Closed-walk bounds for the Γ-matrix Kitaev model on a five-coordinated tetragonal net, K = (3, 3, 2)

Spins 3/2, each with five anticommuting Hermitian matrices Γ that square to 1, sit on an infinite five-coordinated tetragonal net. Its 3D cell has eight sites (A1 to A8), and A8(0,0,−1) is A8 shifted by (0,0,−1) cells. Each cell's 20 bonds form three symmetry classes:
class 1, K₁ = 3: A1–A2, A3–A4, A5–A6, A7–A8 (making dimers)
class 2, K₂ = 3: A1–A8, A1–A8(0,0,−1), A2–A7, A2–A7(0,0,−1), A3–A6, A3–A6(0,0,1), A4–A5, A4–A5(0,0,1) (making chains)
class 3, K₃ = 2: A1–A3, A1–A3(0,0,−1), A2–A4(−1,1,0), A2–A4(−1,1,−1), A5–A8(1,0,0), A5–A8(1,0,−1), A6–A7(0,−1,0), A6–A7(0,−1,−1) (making chains)
A site uses a different Γ for each of its bonds in H = Σ K ΓᵢΓⱼ. Bound the ground-state energy per site, e, without assuming a flux sector.

Bounds are rounded outwards (lower ones down, upper ones up), and any percentage after “over” down. Gaps come from the printed bounds.

Kitaev's mapping turns H into free Majorana fermions with conserved bond signs uᵢⱼ = −uⱼᵢ = ±1. For the best signs, e = −⟨|ε|⟩/2, averaged over the eigenvalues ε of Mᵢⱼ = iKuᵢⱼ. Row sums show |ε| ≤ 13. The moments μₙ = ⟨εⁿ⟩ count closed walks, and odd loops cancel against their reverses. Let w₁, w₂ be the mean product of iu around these loops, from −1 (π flux) to 1:
w₁: A1–A2–A7–A8, four squares a cell
w₂: A1–A3–A1(0,0,1)–A8, eight squares a cell
With ΣK² = 35 at A1,
  μ₂ = 35
  μ₄ = 2175 + 324w₁ + 288w₂
  μ₆ = 161255 + 50544w₁ + 49248w₂ + 22518v
where −1 ≤ v ≤ 1 averages the 48 further loops a cell that 6 steps can trace.

Cauchy–Schwarz gives e ≥ −√μ₂/2 ≥ −2.9581. An even polynomial that touches t = |ε| from above at 5 and 8 uses more:
  334400 + 26601t² − 218t⁴ + t⁶ − 175760t = (t − 5)²(t − 8)²(209 + 26t + t²) ≥ 0.
Averaging gives 175760⟨|ε|⟩ ≤ 952540 − 20088w₁ − 13536w₂ + 22518v, which is at most 1008682, at w₁ = −1, w₂ = −1 and v = 1. So e ≥ −504341/175760 > −2.8695.

For a trial sector, take u = 1 along each bond as listed, but −1 on A1–A2, A1–A8(0,0,−1), A2–A7, A3–A6(0,0,1) and A4–A5(0,0,1), repeated in every cell. Then w₁ = −1 and w₂ = −1, and this sector has μ₄ = 1563 and μ₆ = 76205. Hölder's inequality gives e ≤ −√(μ₂³/μ₄)/2 ≤ −2.6187, and polynomials under |ε| of degree 8 and 32 give −2.7513 and −2.8036. An uncertified band sum is −2.8054.

Any even polynomial above |ε| on [0, 13] bounds e from below once every loop is given its worst flux. A linear program picks one of each degree, and Sturm's theorem checks it. The last two columns describe the uncertified optimum, and like the gap they use the loop relations.
degree | loop types | e ≥ | with loop relations | relative gap to −2.8036 | touches at t | w₁, w₂
2 | 0 | −2.9581 | −2.9581 | 5.5% | 5.9 | –
4 | 2 | −2.9170 | −2.9170 | 4.0% | 5.7, 13.0 | −1, −1
6 | 8 | −2.8693 | −2.8332 | 1.1% | 4.0, 7.4 | −0.94, −0.94
8 | 38 | −2.8693 | −2.8278 | 0.86% | 3.5, 7.0, 13.0 | −1, −1
10 | 244 | −2.8693 | −2.8191 | 0.55% | 3.1, 6.8, 8.9 | −0.99, −0.99
The 6320 loop relations at degree 10 are among the linear inequalities that follow when two loops' signs fix that of a third.

The best lower bound is the table's entry for degree 10 with loop relations, from a separate polynomial that isn't printed. So −2.8191 ≤ e ≤ −2.8036. At degree 10 with the loop relations, w₁ ≥ −0.81 would force e ≥ −2.8034, so over 90% of those squares have π flux; and w₂ ≥ −0.69 would force e ≥ −2.8031, so over 84% of those squares have π flux.